Temple's inequality for Rydberg atoms with blockade on a graph of six sites and eight bonds

The bonds ⟨ij⟩ are 1–2, 1–3, 2–4, 2–5, 3–4, 3–5, 4–6, 5–6. Each atom is 0 or 1 (excited, at energy δ), and bonded atoms are never both excited. Each allowed flip has amplitude −g. Enclose the lowest eigenvalue E₀ for
  (a) g = 3; δ = 2
  (b) g = 2 on sites 1, 6 and 3 elsewhere; δ = 4 on sites 1, 6 and 0 elsewhere
  (c) g = 2 on sites 1, 6 and 1 elsewhere; δ = −4 on sites 1, 6 and −1 elsewhere

Bounds on energies and overlaps are rounded outwards (lower ones down, upper ones up). Percentages come from the rounded numbers as printed.

(a) No off-diagonal element is positive, so by Perron–Frobenius some ground state is nonnegative and has every symmetry. Up to the site permutations (1 6)(2 4 3 5) and (2 3), the amplitudes (with their weights) are ψ₁ on 000000 (1), ψ₂ on 100000 (2), ψ₃ on 010000 (4), ψ₄ on 100100 (4), ψ₅ on 100001 (1), ψ₆ on 011000 (2), ψ₇ on 100110 (2). The weight w counts the configurations that share an amplitude. H is symmetric for the squared norm Σ wψ², and ⟨H⟩ = Σ wψ(Hψ)/Σ wψ². On the amplitudes, H acts as
  (Hψ)₁ = −6ψ₂ − 12ψ₃
  (Hψ)₂ = −3ψ₁ + 2ψ₂ − 6ψ₄ − 3ψ₅
  (Hψ)₃ = −3ψ₁ + 2ψ₃ − 3ψ₄ − 3ψ₆
  (Hψ)₄ = −3ψ₂ − 3ψ₃ + 4ψ₄ − 3ψ₇
  (Hψ)₅ = −6ψ₂ + 4ψ₅
  (Hψ)₆ = −6ψ₃ + 4ψ₆ − 3ψ₇
  (Hψ)₇ = −6ψ₄ − 3ψ₆ + 6ψ₇

Delete row and column 1. What is left maps (5, 3, 4, 4, 3, 3) to (−26, −15, −17, −14, −15, −15), so none of its levels is below the smallest entry-by-entry ratio of the second vector to the first (Barta). By interlacing, the second level of these equations is at least β = −26/5. Then ⟨(H − E₀)(H − β)⟩ ≥ 0 gives E₀ ≥ ⟨H⟩ − σ²/(β − ⟨H⟩), for a state of variance σ² with ⟨H⟩ < β (Temple), while E₀ ≤ ⟨H⟩.

ψ = (4, 2, 2, 1, 1, 1, 1) has Hψ = (−36, −17, −14, −11, −8, −11, −3), and
  ⟨ψ|ψ⟩ = 16 + 8 + 16 + 4 + 1 + 2 + 2 = 49
  ⟨ψ|Hψ⟩ = −144 − 68 − 112 − 44 − 8 − 22 − 6 = −404
  ⟨Hψ|Hψ⟩ = 1296 + 578 + 784 + 484 + 64 + 242 + 18 = 3466
So ⟨H⟩ = −404/49 ≤ −8.2448 and σ² = 3466/49 − (404/49)² ≈ 2.7564. In terms of the three sums, Temple's bound is (β⟨ψ|Hψ⟩ − ⟨Hψ|Hψ⟩)/(β⟨ψ|ψ⟩ − ⟨ψ|Hψ⟩), so E₀ ≥ [−(26/5)·(−404) − 3466]/[−(26/5)·49 + 404] = −3413/373 ≥ −9.1502.

ψ = (11, 6, 5, 3, 3, 3, 2) has Hψ = (−96, −48, −41, −27, −24, −24, −15), and
  ⟨ψ|ψ⟩ = 121 + 72 + 100 + 36 + 9 + 18 + 8 = 364
  ⟨ψ|Hψ⟩ = −1056 − 576 − 820 − 324 − 72 − 144 − 60 = −3052
  ⟨Hψ|Hψ⟩ = 9216 + 4608 + 6724 + 2916 + 576 + 1152 + 450 = 25642
So ⟨H⟩ = −3052/364 = −109/13 ≤ −8.3846 and σ² = 25642/364 − (3052/364)² ≈ 0.1433. Then E₀ ≥ [−(26/5)·(−3052) − 25642]/[−(26/5)·364 + 3052] = −8143/966 ≥ −8.4297. This state's squared overlap with the ground state is at least (β − ⟨H⟩)/(β − E₀) (Eckart), and so by the lower bound at least 0.986.

Hence −8.4297 ≤ E₀ ≤ −8.3846, a gap of 0.54% of the trial energy's depth below the best unsymmetrized configuration (at 0). Numerically (uncertified) E₀ ≈ −8.3939, so the lower bound has 79% of the slack.

(b) Now
  (Hψ)₁ = −4ψ₂ − 12ψ₃
  (Hψ)₂ = −2ψ₁ + 4ψ₂ − 6ψ₄ − 2ψ₅
  (Hψ)₃ = −3ψ₁ − 2ψ₄ − 3ψ₆
  (Hψ)₄ = −3ψ₂ − 2ψ₃ + 4ψ₄ − 3ψ₇
  (Hψ)₅ = −4ψ₂ + 8ψ₅
  (Hψ)₆ = −6ψ₃ − 2ψ₇
  (Hψ)₇ = −6ψ₄ − 2ψ₆ + 4ψ₇

Delete row and column 3. What is left maps (3, 3, 2, 1, 1, 2) to (−12, −8, −7, −4, −4, −6), so β = −4.

ψ = (4, 1, 2, 1, 0, 2, 1) has Hψ = (−28, −10, −20, −6, −4, −14, −6), and
  ⟨ψ|ψ⟩ = 16 + 2 + 16 + 4 + 8 + 2 = 48
  ⟨ψ|Hψ⟩ = −112 − 20 − 160 − 24 − 56 − 12 = −384
  ⟨Hψ|Hψ⟩ = 784 + 200 + 1600 + 144 + 16 + 392 + 72 = 3208
So ⟨H⟩ = −384/48 = −8 and σ² = 3208/48 − (384/48)² ≈ 2.8333. Then E₀ ≥ [−4·(−384) − 3208]/[−4·48 + 384] = −209/24 ≥ −8.7084.

ψ = (15, 4, 9, 3, 1, 7, 3) has Hψ = (−124, −34, −72, −27, −8, −60, −20), and
  ⟨ψ|ψ⟩ = 225 + 32 + 324 + 36 + 1 + 98 + 18 = 734
  ⟨ψ|Hψ⟩ = −1860 − 272 − 2592 − 324 − 8 − 840 − 120 = −6016
  ⟨Hψ|Hψ⟩ = 15376 + 2312 + 20736 + 2916 + 64 + 7200 + 800 = 49404
So ⟨H⟩ = −6016/734 = −3008/367 ≤ −8.1961 and σ² = 49404/734 − (6016/734)² ≈ 0.1304. Then E₀ ≥ [−4·(−6016) − 49404]/[−4·734 + 6016] = −181/22 ≥ −8.2273. This state's squared overlap with the ground state is at least 0.992.

Hence −8.2273 ≤ E₀ ≤ −8.1961, a gap of 0.38% of the trial energy's depth below the best unsymmetrized configuration (at 0). Numerically E₀ ≈ −8.2046, so the lower bound has 73% of the slack.

(c) Now
  (Hψ)₁ = −4ψ₂ − 4ψ₃
  (Hψ)₂ = −2ψ₁ − 4ψ₂ − 2ψ₄ − 2ψ₅
  (Hψ)₃ = −ψ₁ − ψ₃ − 2ψ₄ − ψ₆
  (Hψ)₄ = −ψ₂ − 2ψ₃ − 5ψ₄ − ψ₇
  (Hψ)₅ = −4ψ₂ − 8ψ₅
  (Hψ)₆ = −2ψ₃ − 2ψ₆ − 2ψ₇
  (Hψ)₇ = −2ψ₄ − 2ψ₆ − 6ψ₇

Delete row and column 2. What is left maps (1, 1, 2, 1, 2, 4) to (−4, −8, −16, −8, −14, −32), so β = −8.

ψ = (1, 2, 0, 0, 4, 0, 0) has Hψ = (−8, −18, −1, −2, −40, 0, 0), and
  ⟨ψ|ψ⟩ = 1 + 8 + 16 = 25
  ⟨ψ|Hψ⟩ = −8 − 72 − 160 = −240
  ⟨Hψ|Hψ⟩ = 64 + 648 + 4 + 16 + 1600 = 2332
So ⟨H⟩ = −240/25 = −48/5 = −9.6 and σ² = 2332/25 − (240/25)² = 1.12. Then E₀ ≥ [−8·(−240) − 2332]/[−8·25 + 240] = −103/10 = −10.3.

ψ = (3, 7, 1, 2, 15, 1, 1) has Hψ = (−32, −68, −9, −20, −148, −6, −12), and
  ⟨ψ|ψ⟩ = 9 + 98 + 4 + 16 + 225 + 2 + 2 = 356
  ⟨ψ|Hψ⟩ = −96 − 952 − 36 − 160 − 2220 − 12 − 24 = −3500
  ⟨Hψ|Hψ⟩ = 1024 + 9248 + 324 + 1600 + 21904 + 72 + 288 = 34460
So ⟨H⟩ = −3500/356 = −875/89 ≤ −9.8314 and σ² = 34460/356 − (3500/356)² ≈ 0.1401. Then E₀ ≥ [−8·(−3500) − 34460]/[−8·356 + 3500] = −1615/163 ≥ −9.9080. This state's squared overlap with the ground state is at least 0.959.

Hence −9.9080 ≤ E₀ ≤ −9.8314, a gap of 4.2% of the trial energy's depth below the best unsymmetrized configuration (at −8). Numerically E₀ ≈ −9.8481, so the lower bound has 78% of the slack.